The best order of 6 unequal ions in a linear harmonic trap

6 classical particles move on the x axis: 1 of kind A (charge q = 2, trap energy x²), 2 of kind B (charge q = 3, trap energy 1.5x²) and 3 of kind C (charge q = 9, trap energy 4.5x²). A pair at distance r adds qq′/r. Find the order in the ground state, and enclose its energy E₀.

Bounds, including the cost of other orders, are rounded outwards (lower ones down, upper ones up), and the closest rival's energy down and its slack up. Percentages come from the printed bounds.

Clusters first. Write each trap energy as kx²/2. The k total 35, so Lagrange's identity bounds the trap energy below by Σ_pairs kk′r²/70, and each pair can be minimized alone.
pair | number | energy | best r | minimum
AB | 2 | (3/35)r² + 6/r | 3.271 | 2.7514
AC | 3 | (9/35)r² + 18/r | 3.271 | 8.2542
BB | 1 | (9/70)r² + 9/r | 3.271 | 4.1271
BC | 6 | (27/70)r² + 27/r | 3.271 | 12.3813
CC | 3 | (81/70)r² + 81/r | 3.271 | 37.1439
So E₀ ≥ 220.11. The sum of a triple's three such pair energies has the minimum (certified as below) ABB 10.667 (×1), ACB 24.831 (×6), ACC 57.218 (×3), BCB 30.968 (×3), BCC 67.055 (×6), CCC 124.327 (×1). Each pair lies in 4 triples, and dividing the total by 4 gives E₀ ≥ 237.71. The 15 clusters of 4, divided by 6, give 252.25. The 6 clusters of 5, divided by 4, give 264.65.

In a fixed order each pair energy is convex in x′ − x, so it lies above its tangent at trial positions, a constant force qq′/r². The particles then decouple. With G the net force on one from the others, minimizing kx²/2 − Gx gives E ≥ E_trial − Σ (kx − G)²/(2k) for that whole order. Take ABCCCB at −4.35, −3.23, −1.67, 0.23, 2.17, 3.93. For each later particle, a row gives the distance, the pair energy and the force on that particle.
A₁ | 1.12, 5.3571, 4.783 | 2.68, 6.7164, 2.506 | 4.58, 3.9301, 0.858 | 6.52, 2.7607, 0.423 | 8.28, 0.7246, 0.088
B₂ | 1.56, 17.3077, 11.095 | 3.46, 7.8035, 2.255 | 5.4, 5, 0.926 | 7.16, 1.257, 0.176
C₃ | 1.9, 42.6316, 22.438 | 3.84, 21.0938, 5.493 | 5.6, 4.8214, 0.861
C₄ | 1.94, 41.7526, 21.522 | 3.7, 7.2973, 1.972
C₅ | 1.76, 15.3409, 8.716
particle | G | kx | slack
A₁ | −8.658 | −8.7 | 0.000441
B₂ | −9.669 | −9.69 | 7.35×10⁻⁵
C₃ | −15.191 | −15.03 | 0.00144
C₄ | 2.057 | 2.07 | 9.39×10⁻⁶
C₅ | 19.648 | 19.53 | 0.000774
B₆ | 11.813 | 11.79 | 8.82×10⁻⁵
The rows' pair energies sum to 19.4889 + 31.3682 + 68.5468 + 49.0499 + 15.3409, and the trap adds 91.7174. The minimum for ABCCCB is therefore in [275.5092, 275.5122].

trial for ABCCCB | lower | upper | gap/E₀
equal spacing 1.7 from −4.75, matched to the equilibrium | 259 | 280 | 7.6%
equilibrium rounded to 0.1 | 274.83 | 275.62 | 0.29%
equilibrium rounded to 0.01 | 275.5092 | 275.5122 | 0.0011%
equilibrium rounded to 0.001 | 275.51143 | 275.51159 | 5.8×10⁻⁵%
Measured from the final upper bound, the cluster bounds leave 20%, 14%, 8.4% and 3.9%.

The closest rival, BACCCB, taken at −4.11, −3.07, −1.67, 0.23, 2.17, 3.93, has the unbalanced forces −0.01, 0.073, −0.043, −0.04, 0.109, 0.021, so it can't go below its energy less its slack, 275.924 − 0.003 = 275.921. Certifying all 30 orders (up to reflection) at their equilibria, in interval arithmetic, took 0.06 s. The table has the lowest 14 and the highest two.
rank | order | spacings | E, at least
1 | ABCCCB | 1.12, 1.56, 1.90, 1.94, 1.76 | 275.51157
2 | BACCCB | 1.04, 1.40, 1.90, 1.94, 1.76 | 275.924
3 | ACCCBB | 1.71, 1.97, 1.89, 1.50, 1.17 | 276.003
4 | BCACCB | 1.74, 1.27, 1.24, 1.93, 1.76 | 277.35
5 | ACBCCB | 1.69, 1.40, 1.35, 1.92, 1.76 | 277.53
6 | ACCBCB | 1.71, 1.95, 1.35, 1.38, 1.74 | 277.65
7 | ABBCCC | 1.08, 1.02, 1.41, 1.87, 2.04 | 278.65
8 | ABCCBC | 1.12, 1.55, 1.88, 1.38, 1.46 | 278.86
9 | BBCCAC | 1.17, 1.50, 1.87, 1.27, 1.34 | 279.08
10 | BABCCC | 0.99, 0.89, 1.40, 1.87, 2.04 | 279.19
11 | BACCBC | 1.04, 1.39, 1.88, 1.38, 1.46 | 279.27
12 | BBACCC | 1.13, 0.87, 1.26, 1.87, 2.04 | 279.32
13 | ABCBCC | 1.11, 1.54, 1.35, 1.34, 2.02 | 279.47
14 | BBCACC | 1.17, 1.48, 1.23, 1.22, 2.02 | 279.70
29 | CBBACC | 1.39, 0.86, 0.75, 1.15, 2.00 | 286.28
30 | CBABCC | 1.38, 0.75, 0.74, 1.27, 2.00 | 286.38
The first equilibrium's energy is at most 275.51158. So 275.51157 ≤ E₀ ≤ 275.51158, and the ground state is ABCCCB. Any inequivalent order costs at least 0.41 more, about 0.15% of E₀.